The transverse-field Ising model on a 9-site fragment of the body-centred cubic lattice, at Γ = 0.5

With Pauli matrices on 9 sites, H = C − Γ Σ Xᵢ and C = Σ J ZᵢZⱼ over 12 bonds:
J = 1 on 1–2, 1–3, 2–4, 2–5, 2–6, 3–5, 3–6, 3–7, 4–8, 5–8, 6–8, 8–9
Bound the lowest energy E₀.

Bounds are rounded outwards (lower ones down, upper ones up), and the values g(b) are rounded down before they are summed. Errors come from the printed bounds.

C is least, −12, in 2 configurations, such as {2,3,8} down. So −12 − 9×0.5 = −16.5 ≤ E₀ ≤ −12. Give each site half of its bonds' energy, of size at most ½Σ|J|. Xᵢ anticommutes with that, so E₀ ≥ −2×√(0.5² + 0.5²) − 2×√(0.5² + 1²) − 2×√(0.5² + 1.5²) − 3×√(0.5² + 2²) ≥ −12.998.

No off-diagonal element is positive, so E₀ ≥ min Hψ/ψ over configurations, for any ψ > 0 (Barta). Take ψ = r^(C/2) with r = 0.57. If flipping site i raises C by 2bᵢ, then Hψ/ψ = Σ g(bᵢ) with g(b) = −b/2 − 0.5×0.57ᵇ, which is at least −2.053 at b = 4, −1.593 at 3, −1.163 at 2, −0.785 at 1, −0.5 at 0, −0.378 at −1, −0.539 at −2, −1.2 at −3, −2.737 at −4. The worst configuration at each value of C:
C | configurations | down spins of the worst | Hψ/ψ
−12 | 2 | {2,3,8} | 3g(4) + 2g(3) + 2g(2) + 2g(1) ≥ −13.241
−10 | 4 | {1,4,5,6,7} | 2g(4) + 2g(3) + 3g(2) + g(1) + g(−1) ≥ −11.944
−8 | 6 | {1,2,3,8} | g(4) + 2g(3) + 3g(2) + 2g(1) + g(−2) ≥ −10.837
−6 | 20 | {2,3,5,8} | g(3) + 5g(2) + 2g(1) + g(−3) ≥ −10.178
−4 | 54 | {2,3} | 2g(4) + g(2) + 3g(1) + g(0) + g(−1) + g(−4) ≥ −11.239
−2 | 104 | {2,3,7} | g(4) + 2g(2) + 2g(1) + g(0) + 2g(−1) + g(−4) ≥ −9.942
0 | 132 | {1,2,3} | 2g(2) + 3g(1) + g(0) + g(−1) + g(−2) + g(−4) ≥ −8.835
2 | 104 | {7,8} | g(4) + 2g(1) + g(0) + 2g(−1) + 2g(−2) + g(−4) ≥ −8.694
4 | 54 | {3} | g(4) + g(1) + g(0) + 3g(−1) + g(−2) + 2g(−4) ≥ −10.485
6 | 20 | {3,7} | g(2) + g(0) + 4g(−1) + g(−2) + 2g(−4) ≥ −9.188
8 | 6 | {1…6,8} | 2g(1) + 4g(−2) + 2g(−3) + g(−4) ≥ −8.863
10 | 4 | {7} | g(1) + g(−1) + 3g(−2) + 2g(−3) + 2g(−4) ≥ −10.654
12 | 2 | {} | 2g(−1) + 2g(−2) + 2g(−3) + 3g(−4) ≥ −12.445
So Barta's bound is E₀ ≥ −13.241.

The eigenvector certifies −12.54059 ≤ E₀ ≤ −12.54058. It has mean X ≈ 0.24, and weight ≈ 0.84 on the 2 minima of C. Optimized Barta and Rayleigh bounds, with sizes counted after symmetry, and errors from that upper end relative to the 0.54058 that it gains below −12:
  log ψ ∝ C (1 parameter): −13.217 (125%) and −12.405 (25%)
  a weight per bond (5 parameters): −13.081 (100%) and −12.440 (19%)
  + ZᵢZⱼ at distance 2 (12 parameters): −12.588 (8.8%) and −12.509 (5.8%)
  + all ZᵢZⱼ (17 parameters): −12.571 (5.6%) and −12.522 (3.4%)
  + any function of each bᵢ (22 parameters, 0.1 s): −12.5487 (1.5%) and −12.5379 (0.50%)
Minimizing ⟨H⟩ subject only to ⟨O†O⟩ ≥ 0 needs no enumeration. It gives −12.611 (13%; 56 moments) with O spanned by 1 and single Paulis, −12.611 (13%; 98 moments) with bond ZZ too and −12.5417 (0.21%; 455 moments, 0.3 s) with all bond strings.

The two simple lower bounds at other fields, each retuned:
Γ | anticommutation ≥ | r | Barta ≥ | E₀ ≤
0.25 | −12.27 | 0.47 | −12.44 | −12.13
1 | −15.38 | 0.681 | −15.57 | −14.07
3 | −29.94 | 0.853 | −29.98 | −28.12
10 | −90.95 | 0.9515 | −90.96 | −90.30